CH₃⁸⁺ as a chain of two pairs: a two-sided bound from Temple's inequality, with the next level bounded by Sturmians

An electron moves around these fixed nuclei, with positions (x, y, z) in bohr:
  1: charge 6 at (0, 0, −0.006)
  2: charge 1 at (0, 0, 0.194)
  3: charge 1 at (0, 0, 0.494)
  4: charge 1 at (0, 0, 0.694)
E is the ground-state energy. In atomic units, without the constant repulsion between the nuclei, H = −∇²/2 + V, where V is the sum over the nuclei of −(charge)/(distance from the nucleus). Write Δ for ∇².
A variational calculation with many Gaussians gives E ≈ −25.770 (computed). It guides the search, but the proof does not rely on it. The task is to bound E from both sides, without a basis set. Proved bounds are rounded outwards at each step, and the window comes from the printed bounds.

Let E₁ be the next level among states that are even in x and y, as the lowest one is. On these states (H − E)(H − E₁) ≥ 0, as no level lies between. For a trial state with mean ⟨H⟩ < E₁ and variance σ² = ⟨H²⟩ − ⟨H⟩², that gives
  ⟨H⟩ − σ²/(E₁ − ⟨H⟩) ≤ E ≤ ⟨H⟩ (Temple's inequality).
E₁ may be replaced by a proved lower bound that is still above ⟨H⟩, but not by a variational estimate, which is too high. So first bound E₁ from below.

Let T = (k² − ∇²)/2. By the Birman–Schwinger principle, H has as many levels below −k²/2 as −kT⁻¹V has eigenvalues above k. For one nucleus of charge Z, that operator's eigenvalues are Z/n, and its eigenfunctions are the Sturmians of shell n, which are hydrogen-like orbitals that all have the exponent k. Keep the shells n ≤ N on each nucleus, and raise its other eigenvalues to Z/(N + 1). In the inner product ⟨f|T|g⟩, that gives
  −kT⁻¹V ≤ C + F,
where the number C is the sum of Z/(N + 1) over the nuclei, and F is the sum of Z(1/n − 1/(N + 1)) times the projection on each shell that is kept. F has finite rank, so its eigenvalues are those of a small matrix of the Sturmians' overlaps. These are polynomials times exponentials, such as (1 + kR) exp(−kR) for two 1s Sturmians a distance R apart. If C plus F's second largest eigenvalue on these states is at most k, then E₁ ≥ −k²/2. Here are the smallest such k, rounded up, as shells are added:
  N | size of the matrix | C | k | F's two largest eigenvalues | −k²/2, rounded down
  1 | 4 | 4.500 | 5.35 | 3.339, 0.840 | −14.4
  2 | 12 | 3.000 | 4.87 | 4.675, 1.862 | −11.9
One more step, not shown, raises the bound by less than 5% of its distance from the computed E, so it is not kept. At k = 4.87, the condition was verified in interval arithmetic, which proves E₁ ≥ −11.9.

Terms that are alike share a coefficient, and are written as sums:
  Σ is over all the nuclei
  Σ_A is over nucleus 1
  Σ_B is over nucleus 2
  Σ_D is over nucleus 4
  Σ_K is over the pair (1, 2), 0.20 apart
  Σ_L is over the pair (3, 4), 0.20 apart
  Σ_M is over the pair (2, 3), 0.30 apart
Inside a sum, a is the electron's distance from the first nucleus and b from the second. So |∇a| = 1 and Δa = 2/a, and c = ∇a·∇b is the cosine of the angle between the directions to the two nuclei. Also r² = x² + y² + z².

Now take ψ = P, with P a combination of Slater-like functions, so that Hψ = VP − ΔP/2. The variance is the mean square of Hψ/ψ − ⟨H⟩, the deviation of the local energy. The tables of regions show where that is large, but do not steer the search. Each round scans a fixed list of functions, with exponents and constants sized from the variational calculation, skipping any that are nearly combinations of those in use. Of the candidates that do not raise ⟨H⟩ too far, it keeps the one that gives the least σ². The others shown are sampled afterwards, favouring a low σ² or ⟨H⟩ but leaving out near-ties with the one kept. These rounds are only computed, and the last state is then treated rigorously.

Using the computed E, draw an exponent at random near 0.9√(−2E), and round it. Start with equal orbitals on all the nuclei, P = Σ(exp(−6.5a)).
Then ⟨H⟩ ≈ −17.2 and σ² ≈ 410. Temple's correction is about 410/5.3 ≈ 77.

Round 1. The variance comes from these regions:
  region | probability | share of σ² | mean deviation there
  within 0.05 of nucleus 1 | 1% | 4% | −46
  within 0.05 of nucleus 2 | 1% | 16% | 70
  within 0.05 of nucleus 3 | 1% | 20% | 80
  within 0.05 of nucleus 4 | 1% | 23% | 100
  in between | 76% | 34% | within ±0.5
  over 0.3 from every nucleus | 20% | 3% | −6
Some of the candidates have these Laplacians:
  f = Σ_K(exp(−5.2a − 1.3b)), Δf = Σ_K((−10.4/a − 2.6/b + 1.69(17 + 8c)) exp(−5.2a − 1.3b)).
  f = Σ_K(b exp(−6.5a)), Δf = Σ_K((2/b − 13b/a + 42.25b − 13c) exp(−6.5a)).
  f = Σ_K(exp(−6.5a)/(0.2 + b)), Δf = Σ_K((−13/(a(0.2 + b)) + 42.25/(0.2 + b) − 2/(b(0.2 + b)²) + 13c/(0.2 + b)² + 2/(0.2 + b)³) exp(−6.5a)).
  f = Σ_K(exp(−1.3a − 5.2b)), Δf = Σ_K((−2.6/a − 10.4/b + 1.69(17 + 8c)) exp(−1.3a − 5.2b)).
With the coefficients that minimize σ² for each of the 90 candidates, the results include:
  function | its coefficient | ⟨H⟩ | σ²
  Σ_K(exp(−5.2a − 1.3b)) | 280 | −25.66 | 19.5
  Σ_K(b exp(−6.5a)) | 19 | −21.97 | 149
  Σ_K(exp(−6.5a)/(0.2 + b)) | 2.6 | −23.77 | 272
  Σ_K(exp(−1.3a − 5.2b)) | 0.63 | −18.46 | 399
Keep Σ_K(exp(−5.2a − 1.3b)). Rounded, P = Σ(exp(−6.5a)) + 300 Σ_K(exp(−5.2a − 1.3b)).
Then ⟨H⟩ ≈ −25.7 and σ² ≈ 19. Temple's correction is about 19/14 ≈ 1.4.

Round 2. The variance comes from these regions:
  region | probability | share of σ² | mean deviation there
  within 0.05 of nucleus 1 | 2% | 59% | −17
  within 0.05 of nucleus 2 | 1% | 6% | 12
  over 0.3 from every nucleus | 21% | 1% | 0.9
  elsewhere | 76% | 34% | 0.1
Some of the candidates have these Laplacians:
  f = Σ_A(exp(−10a)), Δf = Σ_A((100 − 20/a) exp(−10a)).
  f = Σ_K((a − b) exp(−6.5a)), Δf = Σ_K((2/a − 2/b − 26 + 13b/a + 42.25a − 42.25b + 13c) exp(−6.5a)).
  f = Σ_A(a exp(−20a)), Δf = Σ_A((2/a − 80 + 400a) exp(−20a)).
  f = Σ_L(exp(−6.5b)/(0.5 + a)), Δf = Σ_L((−13/(b(0.5 + a)) + 42.25/(0.5 + a) − 2/(a(0.5 + a)²) + 13c/(0.5 + a)² + 2/(0.5 + a)³) exp(−6.5b)).
  f = Σ_L(exp(−10a − 10b)), Δf = Σ_L((−20/a − 20/b + 200 + 200c) exp(−10a − 10b)).
  f = Σ_A(exp(−6.5a)/(0.5 + a)), Δf = Σ_A((−13/(a(0.5 + a)) + 42.25/(0.5 + a) − 2/(a(0.5 + a)²) + 13/(0.5 + a)² + 2/(0.5 + a)³) exp(−6.5a)).
With the coefficients that minimize σ² for each of the 89 candidates, the results include:
  function | its coefficient | ⟨H⟩ | σ²
  Σ_A(exp(−10a)) | 22 | −25.720 | 4.94
  Σ_K((a − b) exp(−6.5a)) | −59 | −25.728 | 1.12
  Σ_A(a exp(−20a)) | −250 | −25.638 | 14.5
  Σ_L(exp(−6.5b)/(0.5 + a)) | no gain (meaning under about 1%)
  Σ_L(exp(−10a − 10b)) | no gain
  Σ_A(exp(−6.5a)/(0.5 + a)) | 14 | −25.734 | 3.41
Keep Σ_K((a − b) exp(−6.5a)). Rounded, P = Σ(exp(−6.5a)) + 100 Σ_K(exp(−5.2a − 1.3b)) − 60 Σ_K((a − b) exp(−6.5a)).
Then ⟨H⟩ ≈ −25.726 and σ² ≈ 1.1. Temple's correction is about 1.1/14 ≈ 0.079.

Round 3. The variance comes from these regions:
  region | probability | share of σ² | mean deviation there
  within 0.05 of nucleus 1 | 3% | 1% | within ±0.05
  within 0.05 of nucleus 2 | under 0.5% | 2% | 0.8
  within 0.05 of nucleus 3 | under 0.5% | 1% | −6
  within 0.05 of nucleus 4 | under 0.5% | 4% | 35
  in between | 76% | 67% | −0.2
  over 0.3 from every nucleus | 21% | 25% | 0.9
Some of the candidates have these Laplacians:
  f = Σ_B(a² exp(−20a)), Δf = Σ_B((6 − 120a + 400a²) exp(−20a)).
  f = Σ_K(exp(−6.5b)/(0.2 + a)), Δf = Σ_K((−13/(b(0.2 + a)) + 42.25/(0.2 + a) − 2/(a(0.2 + a)²) + 13c/(0.2 + a)² + 2/(0.2 + a)³) exp(−6.5b)).
  f = Σ_M(b² exp(−6.5a)), Δf = Σ_M((6 − 13b²/a + 42.25b² − 26bc) exp(−6.5a)).
  f = Σ_B(a³ exp(−6.5a)), Δf = Σ_B((12a − 52a² + 42.25a³) exp(−6.5a)).
  f = Σ_M(exp(−3.25a − 3.25b)), Δf = Σ_M((−6.5/a − 6.5/b + 21.125(1 + c)) exp(−3.25a − 3.25b)).
With the coefficients that minimize σ² for each of the 88 candidates, the results include:
  function | its coefficient | ⟨H⟩ | σ²
  Σ_B(a² exp(−20a)) | 160 | −25.733 | 1.02
  Σ_K(exp(−6.5b)/(0.2 + a)) | no gain
  Σ_M(b² exp(−6.5a)) | −19 | −25.752 | 0.657
  Σ_B(a³ exp(−6.5a)) | −40 | −25.734 | 0.934
  Σ_M(exp(−3.25a − 3.25b)) | 35 | −25.747 | 0.595
Keep Σ_M(exp(−3.25a − 3.25b)). Rounded, P = Σ(exp(−6.5a)) + 600 Σ_K(exp(−5.2a − 1.3b)) − 360 Σ_K((a − b) exp(−6.5a)) + 30 Σ_M(exp(−3.25a − 3.25b)).
Then ⟨H⟩ ≈ −25.745 and σ² ≈ 0.61. Temple's correction is about 0.61/14 ≈ 0.044.

Round 4. The variance comes from these regions:
  region | probability | share of σ² | mean deviation there
  within 0.05 of nucleus 1 | 2% | 2% | −0.7
  within 0.05 of nucleus 2 | 1% | 3% | 1.3
  within 0.05 of nucleus 4 | under 0.5% | 1% | −15
  over 0.3 from every nucleus | 21% | 44% | 0.9
  elsewhere | 76% | 50% | −0.2
Some of the candidates have these Laplacians:
  f = exp(−6.5√(0.05 + r²)), Δf = (42.25r²/(0.05 + r²) + 6.5r²/((0.05 + r²)√(0.05 + r²)) − 19.5/√(0.05 + r²)) exp(−6.5√(0.05 + r²)).
  f = Σ_K(b² exp(−6.5a)), Δf = Σ_K((6 − 13b²/a + 42.25b² − 26bc) exp(−6.5a)).
  f = Σ_A(a² exp(−6.5a)), Δf = Σ_A((6 − 39a + 42.25a²) exp(−6.5a)).
  f = Σ_D(exp(−20a)), Δf = Σ_D((400 − 40/a) exp(−20a)).
With the coefficients that minimize σ² for each of the 87 candidates, the results include:
  function | its coefficient | ⟨H⟩ | σ²
  exp(−6.5√(0.05 + r²)) | −37 | −25.7528 | 0.533
  Σ_K(b² exp(−6.5a)) | −170 | −25.7673 | 0.183
  Σ_A(a² exp(−6.5a)) | −300 | −25.7587 | 0.368
  Σ_D(exp(−20a)) | 4.0 | −25.7468 | 0.587
Keep Σ_K(b² exp(−6.5a)). Rounded, P = Σ(exp(−6.5a)) + 660 Σ_K(exp(−5.2a − 1.3b)) − 420 Σ_K((a − b) exp(−6.5a)) + 42 Σ_M(exp(−3.25a − 3.25b)) − 170 Σ_K(b² exp(−6.5a)).
Then ⟨H⟩ ≈ −25.767 and σ² ≈ 0.19. Temple's correction is about 0.19/14 ≈ 0.014.

Round 5. The variance comes from these regions:
  region | probability | share of σ² | mean deviation there
  within 0.05 of nucleus 1 | 2% | 12% | 0.5
  within 0.05 of nucleus 2 | 1% | 18% | 1.9
  within 0.05 of nucleus 3 | under 0.5% | 5% | 5
  within 0.05 of nucleus 4 | under 0.5% | 3% | −16
  in between | 78% | 53% | −0.06
  over 0.3 from every nucleus | 19% | 9% | 0.10
Some of the candidates have these Laplacians:
  f = Σ_L((b² − a²) exp(−20b)), Δf = Σ_L((40a²/b − 120b − 400a² + 80ac + 400b²) exp(−20b)).
  f = Σ_L((a² − b²) exp(−10a)), Δf = Σ_L((−60a + 20b²/a + 100a² − 100b² + 40bc) exp(−10a)).
  f = Σ_K((a + b) exp(−3.25a − 3.25b)), Δf = Σ_K((2/a − 6.5(a + b)/a + 2/b − 6.5(a + b)/b − 13(1 + c) + 21.125(1 + c)(a + b)) exp(−3.25a − 3.25b)).
  f = Σ_M(exp(−3.25a − 3.25b)/(a + b)), Δf = Σ_M((−6.5/(a(a + b)) − 6.5/(b(a + b)) + 21.125(1 + c)/(a + b) − 2/(a(a + b)²) − 2/(b(a + b)²) + 13(1 + c)/(a + b)² + 4(1 + c)/(a + b)³) exp(−3.25a − 3.25b)).
  f = Σ_L(exp(−6.5b)/(0.2 + a)), Δf = Σ_L((−13/(b(0.2 + a)) + 42.25/(0.2 + a) − 2/(a(0.2 + a)²) + 13c/(0.2 + a)² + 2/(0.2 + a)³) exp(−6.5b)).
With the coefficients that minimize σ² for each of the 86 candidates, the results include:
  function | its coefficient | ⟨H⟩ | σ²
  Σ_L((b² − a²) exp(−20b)) | −47 | −25.7673 | 0.177
  Σ_L((a² − b²) exp(−10a)) | 49 | −25.7683 | 0.163
  Σ_K(exp(−6.5a)/(0.2 + b)) | −2.8 | −25.7684 | 0.0829
  Σ_K((a + b) exp(−3.25a − 3.25b)) | 19 | −25.7687 | 0.0729
  Σ_M(exp(−3.25a − 3.25b)/(a + b)) | −3.1 | −25.7695 | 0.0960
  Σ_L(exp(−6.5b)/(0.2 + a)) | −0.60 | −25.7678 | 0.128
Keep Σ_K((a + b) exp(−3.25a − 3.25b)). Rounded, P = Σ(exp(−6.5a)) + 296 Σ_K(exp(−5.2a − 1.3b)) − 198 Σ_K((a − b) exp(−6.5a)) + 16 Σ_M(exp(−3.25a − 3.25b)) − 120 Σ_K(b² exp(−6.5a)) + 20 Σ_K((a + b) exp(−3.25a − 3.25b)).
Then ⟨H⟩ ≈ −25.7686 and σ² ≈ 0.073. Temple's correction is about 0.073/14 ≈ 0.0052.
One more round finds a smaller σ², but it is below the search's preset floor on σ², so that state is not kept, and the search stops.

For the last state kept, integration with interval arithmetic on boxes, with separate bounds at the nuclei and far away, gives −25.76885 ≤ ⟨H⟩ ≤ −25.76839 and σ² ≤ 0.0738. Temple's correction is at most 0.0738/13.8 ≤ 0.00535, which proves −25.77420 ≤ E ≤ −25.76839, a window of 0.0058.